14 + 4 unequal charges on the sphere S² with the inverse-cube repulsion 1/r³

18 classical particles lie on the unit sphere in ℝ³: 14 of kind A with charge q = 1 and 4 of kind B with charge q = 4. A pair at chord distance r has the energy qq′ times 1/r³. Enclose the lowest total energy E₀.

Bounds are rounded outwards (lower ones down, upper ones up). Unless stated otherwise, gaps come from the printed bounds.

With t = x·y = 1 − r²/2, two unit charges have f(t) = 1/(2 − 2t)^(3/2). The zonal polynomials of S² are P₁ = t, P₂ = (3t² − 1)/2, P₃ = (5t³ − 3t)/2, P₄ = (35t⁴ − 30t² + 3)/8, … By the addition theorem, Σ_ij z_i z_j P_k(t_ij) ≥ 0 for any weights z.

First take z = q. Then any h = Σ c_k P_k ≤ f with c₁, c₂, … ≥ 0 gives E₀ ≥ [900c₀ − 78h(1)]/2, as Σq = 30 and Σq² = 78. That is the Delsarte–Yudin problem for M = 150/13 ≈ 11.538 equal particles. If their low multipoles vanished, a particle's partners would have Σ t^j = M⟨t^j⟩ − 1, with the uniform average ⟨t^j⟩, that is −1, 2.8462, −1, 1.3077, −1, … The best h of degree m touches f at the nodes t of their Gauss or Radau rule, with weights w, and proves 39 Σ w f. The table uses the unrounded t and w.
m | t (w) | f(t) | lower bound
1 | −0.095 (10.54) | 0.3086 | 126
2 | −1 (2.55), 6/31 (7.99) | 0.1250, 0.4882 | 164.5
3 | −0.645 (4.88), 0.380 (5.66) | 0.1676, 0.7237 | 191.5
4 | −1 (0.92), −0.464 (4.72), 0.431 (4.9) | 0.1250, 0.1996, 0.8234 | 198.5

A single h touches f at the same t for all pairs, whatever their charges. Instead give pairs of the kinds a and b their own h_ab = c_ab + Σ G_k[a, b] P_k ≤ f. If the matrices G_k are positive semidefinite, each multipole term T_k = ½ Σ_ij q_i q_j G_k[a_i, a_j] P_k(t_ij) is nonnegative, and E is a constant plus Σ_pairs qq′(f − h_ab) + Σ T_k. A certificate of degree 4, checked in interval arithmetic, is
h_AA = 0.8964 + 1.818 P₁ + 1.756 P₂ + 1.269 P₃ + 0.559 P₄
h_AB = 0.7705 + 1.288 P₁ + 1.026 P₂ + 0.554 P₃ + 0.17 P₄
h_BB = 0.6309 + 0.913 P₁ + 0.6 P₂ + 0.245 P₃ + 0.052 P₄
The G_k pass an exact positivity test, with determinants 0.00089, 0.00092, 0.0040, 0.00017. The constant is qq′c_ab for each pair, less ½q² Σ_k G_k[a, a] for each particle:
E₀ ≥ 91 × 0.8964 + 224 × 0.7705 + 96 × 0.6309 − 7 × 5.402 − 32 × 1.81 = 218.9968.

Semidefinite programs give the best certificates. The middle columns are the dual optimum's nearest shell with at least 0.05 partners, as t (partners), and are uncertified.
degree | A around A | A around B | B around B | lower bound | seconds
1 | 0.01 (13) | −0.09 (14) | −0.2 (3) | 128 | 0.05
2 | 0.336 (8.98) | 0.2 (11.67) | 0.034 (1.93) | 168.7 | 0.07
4 | 0.65 (5.04) | 0.455 (6.62) | 0.167 (1.62) | 219.1 | 0.1
5 | 0.704 (3.76) | 0.482 (6.81) | 0.125 (1.3) | 227.60 | 0.1
7 | 0.706 (3.06) | 0.53 (6.7) | −0.333 (3) | 231.50 | 0.2
12 | 0.705 (3.06) | 0.532 (6.64) | −0.313 (2.87) | 231.62 | 0.5
20 | 0.705 (3.06) | 0.532 (6.63) | −0.313 (2.87) | 231.62 | 0.9

The best of 800 numerical descents (point group Cs) has its nearest pairs in these ranges (up to four in a row).
pairs | t (partners) | energy of all such pairs
A around A | 0.76 to 0.65 (3.57), 0.28 (0.29), 0.21 to −0.01 (3.14), −0.11 (0.29) | 74.54
A around B | 0.57 to 0.5 (5.25), 0.05 (0.5), −0.02 to −0.26 (4.75), −0.59 (1) | 125.79
B around B | 0.34 (1), −0.3 (1), −0.77 (0.5), −0.92 (0.5) | 33.11
So 231.62 ≤ E₀ ≤ 233.44. Relative to the upper bound, the gap is 15% with a single h of degree 4, and with matrices 45% at degree 1, 28% at 2, 6.1% at 4, 2.5% at 5, 0.83% at 7, 0.78% at 12 and 0.78% at 20.

From unrounded values, the last gap comes from f − h on BB pairs (39%), f − h on AA pairs (21%), f − h on AB pairs (10%), T₁ (6%) and other terms, each no larger (24% in all). In the degree-20 certificate, the top eigenvectors of G₁, G₂, …, times the charges, weight a B 2.54, 2.07, 1.53, 0.94, 0.28, −0.51, −1.49 times as much as an A, against the charge ratio 4.